One qubit and three modes with anisotropic, longitudinal and transverse coupling

With Pauli matrices X, Y, Z and untruncated oscillators a, b and c, in units of a's quantum,
H = a†a + 0.5b†b + 2c†c + [(X + 0.5iY)a† + h.c.] + 0.8Z(b + b†) + 0.5X(c + c†).
Bound the ground energy E from below, by sums of squares and by constraints on the ground state's moments.

Bounds are rounded outwards (lower ones down, upper ones up). Gaps and percentages come from the printed numbers, unless stated otherwise.

H is real and commutes with Z(−1)^(a†a + c†c). A Ritz state with up to 16 quanta gives E ≤ −1.7537264, which is S ≈ 1.75 below the uncoupled level at 0. Dropping the squares A†A with A = X + 0.5iY + a, 0.5A†A with A = 1.6Z + b and 2A†A with A = 0.25X + c leaves −2.655 + Z, so E ≥ −3.6550, a gap of 1.1 S.

Any other squares A†A may be dropped too, if what remains acts on the qubit alone. Letting A combine a, a†, b, b†, c, c† and qubit operators of the same symmetry gives −2.9401, closing 38% of that gap. Further terms in A, the best pair first, with the runners-up in brackets:
iYb and iYb†: −2.0096, 87% closed (in their place, the pair with iYa would reach about −2.0499 and that with Xb −2.4806).
Za and Za†: −1.8121, 97% closed (in their place, the pair with Xb would reach about −1.9561 and that with Xa −1.9791).
Xb and Xb†: −1.7809, 99% closed (in their place, the pair with Zc would reach about −1.8090 and that with iYa −1.8121).

Pruned and rounded, such a certificate is H = R + Σ Qᵢⱼvᵢ†vⱼ, with Q positive semidefinite and given by its lower triangle:
v = (X, a, a†, c, Za, Za†, Xb, Xb†, iYb, iYb†),
Q = [1.488; 0.613, 0.508; 0.387, 0.112, 0.128; 0.5, 0, 0, 2; 0.252, 0.079, 0.092, 0, 0.3; −0.248, −0.092, −0.079, 0, −0.112, 0.064; −0.261, −0.081, −0.082, 0, 0.026, 0.031, 0.113; 0.261, 0.081, 0.084, 0, 0.031, −0.046, −0.087, 0.078; −0.477, −0.166, −0.146, 0, −0.069, 0.083, 0.079, −0.078, 0.211; −0.323, −0.146, −0.094, 0, −0.082, 0.066, 0.078, −0.079, 0.087, 0.098].
Expanding reproduces H's terms with oscillators, for example:
Xa: 0.613 + 0.387 = 1
iYa: −0.252 − 0.248 = −0.5
Zb: 0.477 + 0.323 = 0.8
Xc: 0.5
a†a: 0.508 + 0.128 + 0.3 + 0.064 = 1
b†b: 0.113 + 0.078 + 0.211 + 0.098 = 0.5
c†c: 2
b: −0.261 + 0.261 = 0
a²: 0.112 − 0.112 = 0
b²: −0.087 + 0.087 = 0
What remains is R = −1.856, so E ≥ −1.856. This short version closes 95% of the first gap.

Allowing every A that is linear in the oscillators is the same as minimizing ⟨H⟩ over moments of degree 2 with all ⟨A†A⟩ ≥ 0, and gives −1.7796. An eigenstate also has ⟨[H, O]⟩ = 0, which that optimum violates. Of the most violated cases, these four gain most, with shares from unrounded bounds:
[H, Zb] = −0.8 − 0.5Zb + Xab − Xa†b − 2i(Yab + Ya†b) − i(Ybc + Yc†b) has the mean 0.11. Imposed alone, it closes 12% of what is left.
[H, Xa] = −1 + 0.5Z − Xa − Za² + Za†a + 1.6i(Yab + Yb†a) has the mean 0.14. Imposed alone, it closes 12% of what is left.
[H, iYa] = 0.5 − Z − iYa − 2(Za² + Za†a) + 1.6(Xab + Xb†a) − Zac − Zc†a has the mean 0.12. Imposed alone, it closes 3.6% of what is left.
[H, Xc] = −0.5 − 2Xc − Zac + Za†c + 1.6i(Ybc + Yb†c) has the mean 0.073. Imposed alone, it closes 3.0% of what is left.
A ground state has ⟨O†[H, O]⟩ ≥ 0 as well, since O cannot lower its energy. The cases that limit the fourth moments are
O = a²: ⟨2Xa†²a + iYa†²a + 2a†²a²⟩ ≤ 0.
O = ab: ⟨0.8Za†b†a + Xa†b†b + 0.5iYa†b†b + 1.5a†b†ab⟩ ≤ 0.
O = ac: ⟨0.5Xa†c†a + Xa†c†c + 0.5iYa†c†c + 3a†c†ac⟩ ≤ 0.
O = b²: ⟨1.6Zb†²b + b†²b²⟩ ≤ 0.
O = bc: ⟨0.5Xb†c†b + 0.8Zb†c†c + 2.5b†c†bc⟩ ≤ 0.
O = c²: ⟨Xc†²c + 4c†²c²⟩ ≤ 0.

In the table O runs over the products whose commutator fits the degree, and ⟨Oᵢ†[H, Oⱼ]⟩ is a positive matrix.
constraints | moments | lower bound | gap/S | time
degree 2: squares | 31 | −1.7796 | 0.015 | 20 ms
and [H, O] | 31 | −1.7643 | 0.0060 | 20 ms
and O†[H, O] | 31 | −1.7643 | 0.0060 | 30 ms
degree 4: squares alone | 219 | −1.7796 | 0.015 | 0.2 s
and O†[H, O] for O = a², ab, ac, b², bc, c² | 219 | −1.7559 | 0.0012 | 0.1 s
and [H, O] | 219 | −1.75448 | 4.3e-4 | 0.2 s
and O†[H, O] | 219 | −1.7537294 | 1.7e-6 | 0.4 s
Squares of degree 4 alone gain nothing, as their quartic terms cannot cancel. The solver's residuals are bounded with the ground state's ‖aᵏψ‖ ≤ 1.5ᵏ, ‖bᵏψ‖ ≤ 1.6ᵏ and ‖cᵏψ‖ ≤ 0.25ᵏ, which follow from taking those powers for O. Maximizing ⟨H⟩ under the last row's constraints gives E ≤ −1.671 with no trial state.

With ⟨H⟩ held below the Ritz bound, the sixth row encloses these moments of the equal mixture of ground states:
moment | first row's optimum (uncertified) | proved
⟨Xa⟩ | −0.430 | [−0.378, −0.371]
⟨iYa⟩ | 0.178 | [0.215, 0.219]
⟨Zb⟩ | −1.007 | [−1.05, −1.03]
⟨Xc⟩ | −0.128 | [−0.110, −0.108]
⟨a²⟩ | 0.341 | [0.263, 0.269]
⟨a†a⟩ | 0.233 | [0.168, 0.174]
⟨b†b⟩ | 1.447 | [1.55, 1.59]
⟨c†c⟩ | 0.020 | [0.0150, 0.0157]